A sum of squares for seven Pauli strings on two qubits

Each site has a spin ½ with Pauli matrices X, Y, Z, and a string is a product of these. Enclose the lowest eigenvalue E₀ of
  (a) H = 4Z₁ + 2X₂ − Z₂ − X₁X₂ − 2Z₁X₂ + 3Z₁Z₂ − 3Z₁Y₂
  (b) H = 2Z₁ + X₂ − 2Z₂ + 2X₁X₂ − Z₁X₂ + 3Z₁Z₂ − 3Z₁Y₂
  (c) H = 3Z₁ − 3X₂ − 3Z₂ − X₁X₂ − 2Z₁X₂ − 3Z₁Z₂ − 3Z₁Y₂

Bounds are rounded outwards (lower ones down, upper ones up). Unless stated otherwise, percentages come from the rounded numbers as printed.

(a) Giving each term its own lowest eigenvalue, E₀ ≥ −16. The aim is to write the energy as a constant plus squares A†A, whose means cannot be negative. In A†A, two strings with real coefficients leave a cross term only if they commute, and a relative factor i reverses that. Take
  A₁ = 4Z₂ + 4Z₁Z₂ + Y₁Y₂
    A₁² = 33 + 32Z₁ − 8X₁X₂
  A₂ = 6X₁X₂ + 4iY₁ + 2iX₁Y₂ − 3Y₁Z₂ − 2Y₁Y₂
    A₂†A₂ = 69 − 48Z₁X₂ − 24Z₂ − 36Z₁Y₂ + 24Z₁Z₂ − 8Z₁
  A₃ = (6 + 6i)X₂ + (8 − 4i)Z₁Y₂ − 9iZ₁Z₂
    A₃†A₃ = 233 + 144Z₁Z₂ − 108Z₁Y₂ + 144X₂
Let W = 9A₁² + 3A₂†A₂ + A₃†A₃, and compare it with the energy term by term:
operator | coefficient in W | in 72H
Z₁ | 9·32 + 3·(−8) = 264 | 288
X₂ | 144 | 144
Z₂ | 3·(−24) = −72 | −72
X₁X₂ | 9·(−8) = −72 | −72
Z₁X₂ | 3·(−48) = −144 | −144
Z₁Z₂ | 3·24 + 144 = 216 | 216
Z₁Y₂ | 3·(−36) − 108 = −216 | −216
1 | 9·33 + 3·69 + 233 = 737 | 0
So 72H = W − 737 + 24Z₁. As ⟨W⟩ ≥ 0 and no string's mean exceeds 1 in size, E₀ ≥ (−737 − 24)/72 = −761/72 ≥ −10.5695.

For an upper bound, take the state (unnormalized, with Z = 1 on ↑):
  |↑↓⟩ + 7|↓↑⟩ + (−3 − 2i)|↓↓⟩ on sites 1 and 2, with ⟨Z₁⟩ = −61/63, ⟨X₂⟩ = −2/3, ⟨Z₂⟩ = 5/9, ⟨X₁X₂⟩ = 2/9, ⟨Z₁X₂⟩ = 2/3, ⟨Z₁Y₂⟩ = 4/9, ⟨Z₁Z₂⟩ = −37/63
This gives ⟨H⟩ = 4·(−61/63) + 2·(−2/3) − 5/9 − 2/9 − 2·(2/3) + 3·(−37/63) − 3·(4/9) = −656/63 ≤ −10.4126.

Hence −10.5695 ≤ E₀ ≤ −10.4126, a gap of 1.5% of the trial energy's depth below the spectrum's mean (at 0). Numerically (uncertified) E₀ ≈ −10.4902, so the lower bound has 51% of the slack. Of the unrounded lower bound's slack in the ground state, in shares rounded to add up, the squares in turn hold 17%, 32%, 45%, and the leftover terms 6%.

(b) Term by term, E₀ ≥ −14. Take
  A₁ = 1 − Z₁ + 6X₂ + 2iY₂ − 3iZ₁Z₂ − 3iZ₁Y₂
    A₁†A₁ = 60 − 14Z₁ + 12X₂ + 36Z₁Z₂ − 36Z₁Y₂ − 12Z₁X₂ − 24Z₂
  A₂ = 4 + 3Z₁ + 2X₁X₂
    A₂² = 29 + 24Z₁ + 16X₁X₂
Let W = 2A₁†A₁ + 3A₂²:
operator | in W | in 24H
Z₁ | 2·(−14) + 3·24 = 44 | 48
X₂ | 2·12 = 24 | 24
Z₂ | 2·(−24) = −48 | −48
X₁X₂ | 3·16 = 48 | 48
Z₁X₂ | 2·(−12) = −24 | −24
Z₁Z₂ | 2·36 = 72 | 72
Z₁Y₂ | 2·(−36) = −72 | −72
1 | 2·60 + 3·29 = 207 | 0
So 24H = W − 207 + 4Z₁. Thus E₀ ≥ (−207 − 4)/24 = −211/24 ≥ −8.7917.

For an upper bound, take the state:
  i|↑↑⟩ − 2|↑↓⟩ + 7|↓↑⟩ + (−1 − 2i)|↓↓⟩ on sites 1 and 2, with ⟨Z₁⟩ = −49/59, ⟨X₂⟩ = −14/59, ⟨Z₂⟩ = 41/59, ⟨X₁X₂⟩ = −32/59, ⟨Z₁X₂⟩ = 14/59, ⟨Z₁Y₂⟩ = 32/59, ⟨Z₁Z₂⟩ = −47/59
This gives ⟨H⟩ = 2·(−49/59) − 14/59 − 2·(41/59) + 2·(−32/59) − 14/59 + 3·(−47/59) − 3·(32/59) = −509/59 ≤ −8.6271.

Hence −8.7917 ≤ E₀ ≤ −8.6271, a gap of 1.9% of the trial energy's depth below the spectrum's mean (at 0). Numerically E₀ ≈ −8.6638, so the lower bound has 78% of the slack. The squares hold 47%, 37%, and the leftover terms 16%.

(c) Term by term, E₀ ≥ −18. Take
  A₁ = Z₁ + (5 − 6i)X₂ + 2X₁X₂ + 3Z₁X₂ − 7Z₁Z₂ − 3X₁ + 5iY₂ − 2iX₁Y₂ + 6iZ₁Y₂
    A₁†A₁ = 198 − 60Z₁X₂ − 90X₂ − 92Z₂ − 84Z₁Y₂ − 4Y₁Y₂ + 90Z₁ − 30X₁X₂ − 90Z₁Z₂
Let W = A₁†A₁:
operator | in W | in 30H
Z₁ | 90 | 90
X₂ | −90 | −90
Z₂ | −92 | −90
X₁X₂ | −30 | −30
Z₁X₂ | −60 | −60
Z₁Z₂ | −90 | −90
Z₁Y₂ | −84 | −90
Y₁Y₂ | −4 | 0
1 | 198 | 0
So 30H = W − 198 + 2Z₂ − 6Z₁Y₂ + 4Y₁Y₂. Thus E₀ ≥ (−198 − 2 − 6 − 4)/30 = −7.

For an upper bound, take the state:
  (6 + i)|↑↑⟩ + (2 + 2i)|↑↓⟩ + (2 + 6i)|↓↑⟩ + 7|↓↓⟩ on sites 1 and 2, with ⟨Z₁⟩ = −22/67, ⟨X₂⟩ = 28/67, ⟨Z₂⟩ = 10/67, ⟨X₁X₂⟩ = 58/67, ⟨Z₁X₂⟩ = 0, ⟨Z₁Y₂⟩ = 52/67, ⟨Z₁Z₂⟩ = 19/67
This gives ⟨H⟩ = 3·(−22/67) − 3·(28/67) − 3·(10/67) − 58/67 − 3·(19/67) − 3·(52/67) = −451/67 ≤ −6.7313.

Hence −7 ≤ E₀ ≤ −6.7313, a gap of 4.0% of the trial energy's depth below the spectrum's mean (at 0). Numerically E₀ ≈ −6.7429, so the lower bound has 96% of the slack.